The first electron miniband of an InAs/InP superlattice with ten layers in 30.5 nm

At zero in-plane momentum, an electron's envelope u(z) has H = −(d/dz) p (d/dz) + V, with p = (38.1/m) meV nm² for a relative mass m. These model layers repeat without end:

layer | material | d (nm) | V (meV) | m
1 | InP | 3.5 | 600 | 0.08
2 | InAs | 4 | 0 | 0.023
3 | InP | 1 | 600 | 0.08
4 | InAs | 5 | 0 | 0.023
5 | InP | 1 | 600 | 0.08
6 | InAs | 4 | 0 | 0.023
7 | InP | 1.5 | 600 | 0.08
8 | InAs | 3.5 | 0 | 0.023
9 | InP | 2 | 600 | 0.08
10 | InAs | 5 | 0 | 0.023

Enclose miniband 1 for all Bloch vectors, in meV.

All bounds are rounded outwards (lower ones down, upper ones up). Widths, gaps and percentages come from the printed bounds.

A free (Neumann) cut lets u jump, so it can only lower the levels. A hard (Dirichlet) one forces u = 0, and can only raise them. Neither leaves any dependence on the Bloch vector. Cutting all ten interfaces leaves boxes with levels V + p(jπ/d)², from j = 0 if free and j = 1 if hard. Here p ≈ 476.25, 1657, 476.25, 1657, 476.25, 1657, 476.25, 1657, 476.25, 1657 and pπ²/d² ≈ 384, 1022, 4700, 654, 4700, 1022, 2089, 1335, 1175, 654. Rounded outwards, the free levels start 0, 0 and the hard ones 654, 654.

Cutting through the middles of layers 1, 3, 5, 7 and 9 leaves five wells.

between layers | lowest free levels ≥ | lowest hard levels ≤
1 and 3 | 139.18 | 261.24
3 and 5 | 84.43, 638.40 | 261.22
5 and 7 | 118.36 | 309.28
7 and 9 | 159.90 | 295.68
9 and 1 | 132.07 | 169.55, 840.13

Sorted, these put miniband 1 in [84.43, 169.55] and miniband 2 above 118.36, which doesn't separate them.

Each level is certified by a count. A layer's solution with end values u and w gives ⟨H − E⟩ = a(u² + w²) − 2buw, where q = √(|E − V|/p), a = pq cot qd and b = pq/sin qd (hyperbolic if E < V). Adding these forms gives an exact Schur complement, a cyclic matrix in which neighbouring interfaces couple by −b (the last by +b if u is antiperiodic). So the levels below E number Σ ⌊qd/π⌋, over layers with E > V, plus that matrix's negative pivots (Wittrick–Williams).

By Floquet theory the bottom of miniband 1 is the first periodic level. At E = 110.72, with p and q unrounded in the later columns:

layer | E − V | q | qd | a | b
1 | −489.28 | 1.0136 | 3.548 | 483.522 | 27.823
2 | 110.72 | 0.2585 | 1.034 | 254.778 | 498.319
3 | −489.28 | 1.0136 | 1.014 | 629.164 | 403.519
4 | 110.72 | 0.2585 | 1.293 | 122.285 | 445.380
5 | −489.28 | 1.0136 | 1.014 | 629.164 | 403.519
6 | 110.72 | 0.2585 | 1.034 | 254.778 | 498.319
7 | −489.28 | 1.0136 | 1.520 | 531.184 | 221.669
8 | 110.72 | 0.2585 | 0.905 | 336.469 | 544.630
9 | −489.28 | 1.0136 | 2.027 | 499.764 | 129.400
10 | 110.72 | 0.2585 | 1.293 | 122.285 | 445.380

From the interface before layer 1, the diagonal is 605.807, 738.300, 883.942, 751.449, 751.449, 883.942, 785.962, 867.653, 836.233, 622.049 and the corner entry −445.380. These rounded entries have pivots 606, 737, 547, 454, 314, 366, 107, 410, 112, 6.3, of the same signs as the exact ones, so the count is 0 + 0 = 0 and the bottom is above 110.72.

The top of miniband 1 is the first antiperiodic level. At E = 110.99:

layer | E − V | q | qd | a | b
1 | −489.01 | 1.0133 | 3.547 | 483.390 | 27.843
2 | 110.99 | 0.2588 | 1.035 | 254.358 | 498.553
3 | −489.01 | 1.0133 | 1.013 | 629.085 | 403.555
4 | 110.99 | 0.2588 | 1.294 | 121.704 | 445.723
5 | −489.01 | 1.0133 | 1.013 | 629.085 | 403.555
6 | 110.99 | 0.2588 | 1.035 | 254.358 | 498.553
7 | −489.01 | 1.0133 | 1.520 | 531.080 | 221.710
8 | 110.99 | 0.2588 | 0.906 | 336.115 | 544.822
9 | −489.01 | 1.0133 | 2.027 | 499.645 | 129.439
10 | 110.99 | 0.2588 | 1.294 | 121.704 | 445.723

From the interface before layer 1, the diagonal is 605.094, 737.748, 883.443, 750.789, 750.789, 883.443, 785.438, 867.195, 835.760, 621.349 and the corner entry 445.723. These rounded entries have pivots 605, 736, 546, 452, 312, 361, 96.9, 360, 11.6, −104, of the same signs as the exact ones, so the count is 0 + 1 = 1 and the top is below 110.99.

Bisecting on the same count gives the levels for each choice of cut:

cut at | bottom ≥ | top ≤ | excess over the last row's width | time
every interface | 0 | 654 | 2.6×10⁵% | –
every barrier | 84.43 | 169.55 | 3.3×10⁴% | 0.4 s
middle of layer 1 only | 110.34 | 111.42 | 325% | 0.2 s on average
middle of layer 2 only | 100.7 | 124.0 | 9073% | –
middle of layer 3 only | 99.5 | 137.9 | 1.5×10⁴% | –
middle of layer 4 only | 109.7 | 143.5 | 1.3×10⁴% | –
middle of layer 5 only | 100.4 | 143.1 | 1.7×10⁴% | –
middle of layer 6 only | 101.4 | 126.8 | 9900% | –
middle of layer 7 only | 106.74 | 115.73 | 3439% | –
middle of layer 8 only | 109.42 | 112.36 | 1057% | –
middle of layer 9 only | 110.610 | 111.195 | 130% | –
middle of layer 10 only | 110.709 | 110.992 | 11% | –
no cut | 110.727 | 110.981 | – | 0.1 s

The free cut in layer 3 loses about 11 at the bottom. Adding γu² just after it and subtracting γu² just before it changes nothing in the uncut crystal, but makes the bound 105.966 at γ = 77, 110.574 at γ = 150 and 57.633 at γ = 310 meV nm. These γ are chosen from the uncut crystal's edge state, as about half, once and twice its p(du/dz)/u ≈ 154 there.

With no cut, the bottom is also at most 110.728 and the top at least 110.980, so the width lies in [0.252, 0.254]. Miniband 2 starts in [143.898, 143.899], so the gap above lies in [32.917, 32.919].